The order of the levels of the cut-off Coulomb potential

In the continuum in three dimensions, H = −½∇² + V(r) in atomic units, with V(r) = −1/(r + 0.25). A level's label starts with its number of radial nodes plus ℓ + 1. In what order do the lowest levels come, and how short a proof does each step have?

Bounds are rounded outwards (lower ones down, upper ones up), and each staircase's heights away from the curve that it bounds, sometimes with an extra margin. Gaps between levels come from the printed numbers.

At a fixed energy ε, w = √r times the radial function obeys w″ = Qw in the variable ln r, with Q = (ℓ + ½)² + 2r²(V − ε). By Sturm's theorem its zeros count the sector's levels below ε, and raising Q can only remove zeros. So a staircase above Q can prove that one level is below ε, and a staircase below Q that the next is above. The table lists consecutive levels from a validated integration, with the running number of states, not counting spin. It then gives the gap to the next level, between the middles of their intervals and relative to the lower one's binding energy, a separating ε, and the fewest steps found for the two staircases, with at most 60 each and round radii.

level | E between | states | gap | ε | steps
1s | −0.3107 and −0.3106 | 1 | 65% | −0.14 | 4 + 3
2p | −0.1087 and −0.1086 | 4 | 11% | −0.103 | 24 + 39
2s | −0.09687 and −0.09686 | 5 | 46% | −0.059 | 6 + 5
3d | −0.05222 and −0.05221 | 10 | 3.2% | – | none found
3p | −0.05055 and −0.05054 | 13 | 7.6% | −0.049 | 60 + 58
3s | −0.04669 and −0.04668 | 14 | 35% | −0.035 | 11 + 3
4f | −0.030195 and −0.030194 | 21 | 1.2% | – | none found
4d | −0.029824 and −0.029823 | 26 | 2.4% | – | none found
4p | −0.029101 and −0.029100 | 29 | – | – | –

Three of these pairs of staircases are written out below. On a step of height ±k², let a be k times its length in ln r. Then y = w′/w becomes k(y + k tanh a)/(k + y tanh a) for +k², and k(y − k tan a)/(k + y tan a) for −k². A finite first step starts w at y = k, and the last step adds a zero if it's entered with y < −k. A wall is an infinitely high step, which starts w at zero or ends the count. Each row gives the radius where a step ends, its height (proved in interval arithmetic), a, the new y and the zeros so far. The proof itself uses unrounded a and y.

For 1s < −0.14, Q = 0.25 + 0.28r² − 8r²/(1 + 4r), and a staircase above Q must give at least one zero:
r | height | a | y | zeros
1.3 | 0.26 | – | 0.5099 | 0
5.8 | −1.45 | 1.801 | −6.992 | 0
10 | 8.74 | 1.610 | 3.602 | 1
∞ | wall | – | – | 1

For 2p > −0.14, Q = 2.25 + 0.28r² − 8r²/(1 + 4r), and a staircase below Q must give no zeros:
r | height | a | y | zeros
1.4 | 0.423 | – | 0.6504 | 0
7.6 | −0.855 | 1.564 | −1.296 | 0
∞ | 3.706 | – | k ≈ 1.925 | 0

For 2s < −0.059, Q = 0.25 + 0.118r² − 8r²/(1 + 4r), and a staircase above Q must give at least two zeros:
r | height | a | y | zeros
0.73 | 0.26 | – | 0.5099 | 0
1.45 | −0.77 | 0.6022 | −0.06665 | 0
4.9 | −1.97 | 1.709 | 7.470 | 1
12 | −6.24 | 2.237 | −3.800 | 1
20 | 7.95 | 1.440 | 6.256 | 2
∞ | wall | – | – | 2

For 3d > −0.059, Q = 6.25 + 0.118r² − 8r²/(1 + 4r), and a staircase below Q must give no zeros:
r | height | a | y | zeros
3.5 | 1.16 | – | 1.077 | 0
5.3 | −0.56 | 0.3105 | 0.5725 | 0
15 | −1.74 | 1.372 | −1.896 | 0
23.5 | 3.29 | 0.8143 | −2.273 | 0
∞ | 24.91 | – | k ≈ 4.991 | 0

For 3s < −0.035, Q = 0.25 + 0.07r² − 8r²/(1 + 4r), and a staircase above Q must give at least three zeros:
r | height | a | y | zeros
0.45 | 0.3 | – | 0.5477 | 0
0.74 | −0.3 | 0.2724 | 0.3085 | 0
1.2 | −0.8 | 0.4324 | −0.08997 | 0
1.7 | −1.6 | 0.4406 | −0.7102 | 0
5 | −2.5 | 1.706 | 2.538 | 1
7.4 | −7.5 | 1.074 | −0.9264 | 1
21 | −10.2 | 3.331 | −1.630 | 2
24.5 | −6.2 | 0.3838 | −3.583 | 2
30 | 3.8 | 0.3948 | −9.203 | 2
43 | 44.2 | 2.393 | 7.374 | 3
∞ | wall | – | – | 3

For 4f > −0.035, Q = 12.25 + 0.07r² − 8r²/(1 + 4r), and a staircase below Q must give no zeros:
r | height | a | y | zeros
7.8 | 1.39 | – | 1.179 | 0
23.5 | −1.55 | 1.373 | −0.8793 | 0
∞ | 4.4 | – | k ≈ 2.098 | 0